Weighted cluster bounds for the Hubbard model on the edge-centred cubic lattice at n = 5/8

Spin-½ electrons move on an infinite three-dimensional lattice with sites A, B, C and D in each cell. Each cell's bonds, with the far end's cell offset in brackets, are A–B, A–C, A–D, B–A(1,0,0), C–A(0,1,0), D–A(0,0,1). Coordination numbers are 6 for A, and 2 for B, C and D.

  H = −Σ_bonds t T_ij + Σ_sites U d_i,

with T_ij = Σ_σ (c†_iσ c_jσ + h.c.), n_i = n_i↑ + n_i↓ and d_i = n_i↑ n_i↓. Here t = 1 and U = 12. There are n = 5/8 electrons per site, or 5/2 per cell, and e is the ground-state energy per site. How well do clusters of 2 to 9 sites, and stars, bound e from below?

Bounds are rounded outwards (lower ones down, upper ones up), and levels are rounded down unless marked “about”. Unless stated otherwise, gaps and percentages come from the printed numbers.

Single bonds. Sharing each site's terms equally among its bonds writes H − μ Σ n_i, with μ = 0.1, as a sum of two-site operators h.
  6 per cell (1 = A, 2 = B): h = −T_12 + 2 d_1 + 6 d_2 − (1/60) n_1 − 0.05 n_2. Its covalent and two ionic singlets form [[−1/15, −√2, −√2], [−√2, 59/30, 0], [−√2, 0, 5.9]]. With N = 0 to 4 electrons the lowest levels are 0, −1.0335, −1.0243, 1.6788 and 118/15.
A cell has ⟨Σ n_i⟩ = 2.5, so e ≥ [6 × (−1.0335) + 0.1 × 2.5]/4 ≥ −1.4878.

Stars. Give each site its own terms, with μ = 0.5, and half of each of its bonds. Its neighbours then enter through a single orbital 2, with hopping ½√(Σt²).
  A: Σt² = 6 × 1², so h = −√1.5 T_12 + 12 d_1 − 0.5 n_1, with lowest levels 0, −1.5, −2.1342, 5.25 − 0.25√553 ≥ −0.6290 and 11 for N = 0 to 4.
  B, C and D: Σt² = 2 × 1², so h = −√0.5 T_12 + 12 d_1 − 0.5 n_1, with lowest levels 0, −1, −1.3319, 5.25 − 0.25√537 ≥ −0.5434 and 11 for N = 0 to 4.
So e ≥ [−2.1342 + 3 × (−1.3319) + 0.5 × 2.5]/4 ≥ −1.2200.

Upper bounds come from trial states. Uncorrelated sites, filled at random so as to minimize just the on-site terms, have energy 0. A Hartree–Fock state in a doubled cell (local spins up to 0.37, a net spin of 0.16 per site, densities that differ by up to 0.10 on equivalent sites) gives e ≤ −0.5971. Separate rods holding 5/6 of the bonds, in matrix-product states of bond dimension 120, give e ≤ −0.6618. A gap is the distance from a lower bound to −0.6618, relative to the energy 0.6618 gained over the uncorrelated sites.

Anderson's clusters. Averaging a ground state over the lattice's symmetries keeps its energy and gives equivalent terms equal means. The equivalent sites are B ~ C ~ D. So if a cluster operator h has the same total coefficient, for each type of term, as one cell of H − μ Σ n_i, then 4e − 2.5μ = ⟨h⟩, which is at least the lowest level λ of h over all sectors of particle number and Sᶻ. Each bound has its own best μ, and a cluster's means refer to a mixture of the lowest states of h with the right density. The table gives the lower bound on e when each total is shared equally, and when the shares are optimized. Sites are named by position, so B100 is site B of cell (1,0,0).
row | sites | shape | bonds | largest sector | equal weights | optimized | gap | seconds
(a) | A000 B000 C000 | path | 2 | 9 | −1.4266 | −1.4266 | 116% | <0.1
(b) | A000 B000 A100 | path | 2 | 9 | −1.4046 | −1.4046 | 112% | <0.1
(c) | A000 B000 C000 D000 | star | 3 | 36 | −1.1800 | −1.1800 | 78% | <0.1
(d) | A000 B000 C000 A010 | path | 3 | 36 | −1.2664 | −1.2364 | 87% | <0.1
(e) | B010 C100 A110 B110 C110 | star | 4 | 100 | −1.0229 | −1.0229 | 55% | <0.1
(f) | A000 B000 C000 A010 A100 | path | 4 | 100 | −1.2261 | −1.1982 | 81% | 0.1
(g) | B011 C101 D110 A111 B111 C111 | star | 5 | 400 | −0.9108 | −0.9108 | 38% | 0.1
(h) | A000 B000 C000 D000 A001 A010 | tree | 5 | 400 | −1.1794 | −1.1052 | 67% | 0.3
(i) | B011 C101 D110 A111 B111 C111 D111 | star | 6 | 1225 | −0.8268 | −0.8268 | 25% | 0.4
(j) | A000 B000 C000 A010 B010 A100 C100 A110 | 8-ring | 8 | 4900 | −1.1149 | −1.1149 | 68% | 1
(k) | A011 B011 C101 D110 A111 B111 C111 D111 | tree | 7 | 4900 | −0.9317 | −0.8261 | 25% | 5
(l) | A011 B011 C101 D110 A111 B111 C111 D111 A211 | tree | 8 | 15876 | −0.9920 | −0.8259 | 25% | 33
With equal weights (f), (h), (j), (k) and (l) each lose to some smaller cluster. Optimized, (k) with 8 sites beats every equal-weight row. At equal size, optimized (k) beats (j) despite having fewer bonds.

Number the sites as listed, from 1. Row (d) has bonds 12 13 34. Its optimized weights, at μ = 0.16, round to
  h = −1.54 T_12 − 2.53 T_13 − 1.93 T_34 + 8.65 d_1 + 3.35 d_4 + 8.09 d_2 + 27.91 d_3 − 0.14 n_1 − 0.02 n_4 − 0.15 n_2 − 0.33 n_3.
With 0, 1, 2, … electrons the lowest levels are about 0.00, −3.63, −5.348, −5.344, −4.10, 0.32, 7.93, 18.66, 46.72. The proved minimum gives e ≥ [−5.3476 + 0.16 × 2.5]/4 = −1.2369. A separate certificate, not shown, has less rounded coefficients, and its own minimum over all particle numbers gives −1.2364.

Row (f) has bonds 12 13 25 34. Its optimized weights, at μ = 0.27, round to
  h = −3.89(T_12 + T_13)/2 − 2.11(T_25 + T_34)/2 + 8.7 d_1 + 3.3(d_4 + d_5)/2 + 36(d_2 + d_3)/2 − 0.17 n_1 − 0.1(n_4 + n_5)/2 − 0.81(n_2 + n_3)/2.
The levels are about 0.00, −3.23, −5.05, −5.468, −5.468, −4.43, −2.63, 0.25, 9.68, 27.41, 45.84. The proved minimum gives e ≥ [−5.4679 + 0.27 × 2.5]/4 ≥ −1.1983. A separate certificate with less rounded coefficients gives −1.1982.

Row (h) has bonds 12 13 14 36 45. Its optimized weights, at μ = 0.25, round to
  h = −1.05 T_12 − 3.51(T_13 + T_14)/2 − 1.44(T_36 + T_45)/2 + 10.55 d_1 + 1.45(d_5 + d_6)/2 + 6.07 d_2 + 29.93(d_3 + d_4)/2 − 0.53 n_1 + 0.28(n_5 + n_6)/2 − 0.19 n_2 − 0.56(n_3 + n_4)/2.
The levels are about 0.00, −3.16, −4.74, −5.045, −5.046, −4.89, −4.27, −3.00, −0.97, 4.92, 15.29, 30.19, 46.00. The proved minimum gives e ≥ [−5.0463 + 0.25 × 2.5]/4 ≥ −1.1054. A separate certificate with less rounded coefficients gives −1.1052.

Row (k) has bonds 12 25 35 45 56 57 58. In its certificate, at μ = 0.35, h is the sum over rows of the coefficient times the average of the operators.
operators | equal share | mean at equal shares (uncertified) | optimized coefficient, rounded
T_ij, total −6:
  T_12 | 1/7 | 0.95 | −0.01
  T_25 | 1/7 | 0.52 | −1.02
  T_35, T_45, T_56, T_57, T_58 | 5/7 | 0.69 | −4.97
d_i on A, total 12:
  d_1 | 1/2 | 0.0009 | 0.01
  d_5 | 1/2 | 0.05 | 11.99
d_i on B, C and D, total 36:
  d_2 | 1/6 | 0.01 | 6.22
  d_3, d_4, d_6, d_7, d_8 | 5/6 | 0.004 | 29.78
n_i on A, total −0.35:
  n_1 | 1/2 | 0.55 | 0
  n_5 | 1/2 | 0.68 | −0.35
n_i on B, C and D, total −1.05:
  n_2 | 1/6 | 0.52 | −0.19
  n_3, n_4, n_6, n_7, n_8 | 5/6 | 0.65 | −0.86
The levels are about 0.00, −2.71, −4.137, −4.156, −4.181, −4.180, −4.178, −4.176, −4.165, −3.02, 2.32, 7.95, 13.59, 19.24, 25.06, 32.67, 45.20. The proved minimum gives e ≥ [−4.1813 + 0.35 × 2.5]/4 ≥ −0.8266. A separate certificate with less rounded coefficients gives −0.8261. Equal weights let ⟨T_12⟩ exceed ⟨T_25⟩ by 0.43, and the optimum brings both to about 0.63. Site 1 ends up nearly unused.

Reweighting (k) gains 0.1056, or 39% of its gap at equal weights. By the unrounded bounds of separate runs, reweighting only T_ij gives 35% of that gain, only d_i gives 34% and only n_i gives 13%. Reweighting all but T_ij gives 37%, all but d_i gives 41% and all but n_i gives 88%.

The gap 0.1643 of (k) splits among the terms of H by the difference of their uncertified means:
term | coefficient per site | mean in the bound | in the best trial state | part of the gap
T_ij | −1.5 | 0.6279 | 0.4927 | 0.203
d_i on A | 3 | 0.0259 | 0.0183 | −0.023
d_i on B, C and D | 9 | 0.0043 | 0.0025 | −0.016

Result: −0.8259 ≤ e ≤ −0.6618, a gap of 25%. The lower bound comes from row (l), by a separate certificate that is not shown. The best mean-field energy found, −0.5971, is too high by 0.0647 to 0.2288.